Chiral XY chain with a biquadratic coupling in the potential (1 − cos x) + 0.8(1 − cos 3x)

An infinite classical chain has planar spins at angles xᵢ, and H = Σ [W(xᵢ₊₁ − xᵢ) + V(xᵢ)], with W(d) = 1 − cos(d − a) + 0.5(1 − cos 2d) and V(x) = (1 − cos x) + 0.8(1 − cos 3x). Bound the least energy per site, E₀, over all configurations and mean twists, for a = 50°, 75°, 85°, 115°, 145° and 175°.

Bounds are rounded outwards (lower ones down, upper ones up). Gaps come from the printed bounds.

Give the link from x to y the energy W(y − x) + (V(x) + V(y))/2 + u(y) − u(x). For any bounded u the last two terms telescope, so the cheapest link bounds E₀ from below. The symmetry (x, y) → (−y, −x) allows an odd u, so take u = Σ bₘ sin mx, with m = 1 to n. A linear program chooses the bₘ, and interval arithmetic on a refined grid, with a bound on the curvature between its points, proves each minimum. By periodicity only |y − x − a| ≤ π matters.

For a = 50°, the trial state, from a search of periodic ones, has every x = 0°. It gives E₀ ≤ 0.35722, while states with mean steps of 60° and 51.4° lie 283% and 345% higher (such comparisons use unrounded energies, and omit rivals with periods over 7 sites, which can lie closer or slightly lower). With u = 0 a cheapest link runs from about −5° to 5°, and changes sin x by 0.17, which a chain cannot do on average. Percentages are relative to the upper bound.

n | bₘ | lower bound | gap
0 | – | 0.2948 | 17%
1 | 0.8 | 0.35708 | 0.039%

For a = 75°, the trial state has every x = 0°. It gives E₀ ≤ 0.74119, while states with mean steps of 60° and 51.4° lie 83% and 124% higher. With u = 0 a cheapest link runs from about −6° to 6°, and changes sin x by 0.21.

n | bₘ | lower bound | gap
0 | – | 0.633 | 15%
1 | 0.8977 | 0.74064 | 0.074%

For a = 85°, the trial state has every x = 0°. It gives E₀ ≤ 0.91285, while states with mean steps of 60° and 51.4° lie 75% and 88% higher. With u = 0 a cheapest link runs from about −7° to 7°, and changes sin x by 0.24.

n | bₘ | lower bound | gap
0 | – | 0.793 | 13%
1 | 0.729 | 0.90422 | 0.95%
2 | 0.78, 0.10 | 0.91281 | 0.0044%

For a = 115°, the trial state has every x = 0°. It gives E₀ ≤ 1.42262, while states with mean steps of 60° and 72° lie 12% and 33% higher. With u = 0 a cheapest link runs from about −7° to 7°, and changes sin x by 0.24.

n | bₘ | lower bound | gap
0 | – | 1.309 | 8.0%
1 | 0.287 | 1.3695 | 3.7%
2 | 0.37, 0.26 | 1.42258 | 0.0028%

For a = 145°, the trial state takes x = 19.1°, 225.8° and repeats 360° further on, a mean step of 180°. It gives E₀ ≤ 1.63566, while states with mean steps of 154.3° and 144° lie 2.1% and 3.7% higher. With u = 0 a cheapest link runs from about −130° to 15°, and changes sin x by 1.0.

n | bₘ | lower bound | gap
0 | – | 1.337 | 18%
1 | 0.13 | 1.465 | 10%
2 | 0.087, −0.095 | 1.472 | 10%
3 | 0.071, −0.153, 0.087 | 1.5780 | 3.5%
5 | not listed | 1.6094 | 1.6%
8 | not listed | 1.63540 | 0.016%

For a = 175°, the trial state takes x = 19.7°, 225.1° and repeats 360° further on, a mean step of 180°. It gives E₀ ≤ 1.47656, while states with mean steps of 154.3° and 120° lie 17% and 17% higher. With u = 0 a cheapest link runs from about −134° to 19°, and changes sin x by 1.0.

n | bₘ | lower bound | gap
0 | – | 1.4383 | 2.6%
1 | 0.036 | 1.47475 | 0.12%

The lower bounds took 3 s.